Three lower bounds compared for a particle on the 3-sphere

(a) A particle on the unit 3-sphere has H = −∇² + V with V = 4 cos²θ + 2 cos⁴θ (ħ²/2m = 1), where θ is the angle from a pole. E₀ is its lowest energy. Bound E₀ by a solvable potential, by a factorization and by Temple's inequality.
(b) As in (a), with V = 9 cos²θ + 2 cos⁴θ.

Bounds are rounded outwards (lower ones down, upper ones up). Gaps, percentages and ratios of misses come from the rounded numbers as printed.

(a) The ground state has no node, so work among functions of θ alone. Here ∇²ψ = ψ″ + 2ψ′ cot θ, with weight sin²θ. With c = cos θ ∈ [−1, 1], V = 2c⁴ + 4c².

Without V, level n is n(n + 2). Since
  V = 2c⁴ + 4c² ≥ 0
min–max gives E₀ ≥ 0.

For real W(θ), integrating ‖ψ′ + Wψ‖² by parts gives H = A†A + U, with A = d/dθ + W and U = V + div W − W², where div W = W′ + 2W cot θ. As A†A ≥ 0, E₀ ≥ inf U, and a number lies under U if the difference can be written with no negative term. With W = ac sin θ, U = (a² + 2)c⁴ + (−a² + 4a + 4)c² − a, and inf U is largest near a = −1.01. For W = −c sin θ,
  div W = 1 − 4c² and W² = c² − c⁴
  U = 3c⁴ − c² + 1
  U − 11/12 = 3c⁴ − c² + 1/12 = 3(c² − 1/6)² ≥ 0
so E₀ ≥ 11/12 > 0.9166.

Let E₁ be the next level in this sector. Without V, level n is n(n + 2). Since
  V = 2c⁴ + 4c² ≥ 0
min–max gives E₁ ≥ 3. If E₁ ≥ ρ, then (H − E₀)(H − ρ) ≥ 0, so a state of mean energy η < ρ and variance σ² gives Temple's bounds η − σ²/(ρ − η) ≤ E₀ ≤ η.

For ψ = 1 − c²/2, (H − 1)ψ = c²/2 − c⁶. Averaging over the normalized measure, ⟨cⁿ⁺²⟩/⟨cⁿ⟩ = (n + 1)/(n + 4) and odd moments vanish, so ⟨c²⟩ = 1/4, ⟨c⁴⟩ = 1/8, ⟨c⁶⟩ = 5/64, ⟨c⁸⟩ = 7/128 and ⟨c¹²⟩ = 33/1024. Then
  ‖ψ‖² = ⟨c⁴/4 − c² + 1⟩ = 1/32 − 1/4 + 1 = 25/32
  (ψ, (H − 1)ψ) = ⟨c⁸/2 − c⁶ − c⁴/4 + c²/2⟩ = 7/256 − 5/64 − 1/32 + 1/8 = 11/256
  ‖(H − 1)ψ‖² = ⟨c¹² − c⁸ + c⁴/4⟩ = 33/1024 − 7/128 + 1/32 = 9/1024
so η = 1 + (11/256)/(25/32) = 211/200 and σ² = (9/1024)/(25/32) − (11/200)² = 329/40000. Thus E₀ ≥ 211/200 − (329/40000)/(3 − 211/200) = 1635/1556 > 1.0507.

So 1.0507 ≤ E₀ ≤ 1.0550, a gap of 0.41% of the zero-point energy. Numerically (uncertified) E₀ ≈ 1.05469. On the same scale the lower bounds 0.0000, 0.9166 and 1.0507 miss it by 100%, 13% and 0.38%, and the upper by 0.029%. Here Temple's inequality comes 0.13809/0.00399 ≈ 35 times closer than the factorization.

(b) With c = cos θ ∈ [−1, 1], V = 2c⁴ + 9c².

Without V, level n is n(n + 2). Since
  V = 2c⁴ + 9c² ≥ 0
min–max gives E₀ ≥ 0.

With W = (bc³ + ac) sin θ, U = b²c⁸ + (2ab − b²)c⁶ + (a² − 2ab + 6b + 2)c⁴ + (−a² + 4a − 3b + 9)c² − a, and inf U is largest near a = −1.86 and b = −0.736. For W = (−37c³/50 − 93c/50) sin θ,
  div W = −111c⁴/25 − 261c²/50 + 93/50 and W² = −1369c⁸/2500 − 5513c⁶/2500 − 1767c⁴/2500 + 8649c²/2500
  U = 1369c⁸/2500 + 5513c⁶/2500 − 4333c⁴/2500 + 801c²/2500 + 93/50
  U − 93/50 = c²(c² − 1/3)²(1369c²/2500 + 955019/403500) + (68403/336250)c²(c² − 722/1359)² ≥ 0
so E₀ ≥ 93/50 = 1.86.

Without V, level n is n(n + 2). Since
  V = 2c⁴ + 9c² ≥ 0
min–max gives E₁ ≥ 3.

For ψ = 1 − 2c²/3, (H − 2)ψ = −4c⁶/3 − 4c⁴ + 5c² − 2/3. Averaging over the normalized measure, ⟨cⁿ⁺²⟩/⟨cⁿ⟩ = (n + 1)/(n + 4) and odd moments vanish, so ⟨c²⟩ = 1/4, ⟨c⁴⟩ = 1/8, ⟨c⁶⟩ = 5/64, ⟨c⁸⟩ = 7/128, ⟨c¹⁰⟩ = 21/512 and ⟨c¹²⟩ = 33/1024. Then
  ‖ψ‖² = ⟨4c⁴/9 − 4c²/3 + 1⟩ = 1/18 − 1/3 + 1 = 13/18
  (ψ, (H − 2)ψ) = ⟨8c⁸/9 + 4c⁶/3 − 22c⁴/3 + 49c²/9 − 2/3⟩ = 7/144 + 5/48 − 11/12 + 49/36 − 2/3 = −5/72
  ‖(H − 2)ψ‖² = ⟨16c¹²/9 + 32c¹⁰/3 + 8c⁸/3 − 344c⁶/9 + 91c⁴/3 − 20c²/3 + 4/9⟩ = 11/192 + 7/16 + 7/48 − 215/72 + 91/24 − 5/3 + 4/9 = 43/192
so η = 2 + (−5/72)/(13/18) = 99/52 and σ² = (43/192)/(13/18) − (5/52)² = 1627/5408. Thus E₀ ≥ 99/52 − (1627/5408)/(3 − 99/52) = 743/456 > 1.629.

So 1.860 ≤ E₀ ≤ 1.904, a gap of 2.3% of the zero-point energy. Numerically (uncertified) E₀ ≈ 1.8840. On the same scale the lower bounds 0.000, 1.860 and 1.629 miss it by 100%, 1.3% and 14%, and the upper by 1.1%. Here the factorization comes 0.255/0.024 ≈ 11 times closer than Temple's inequality.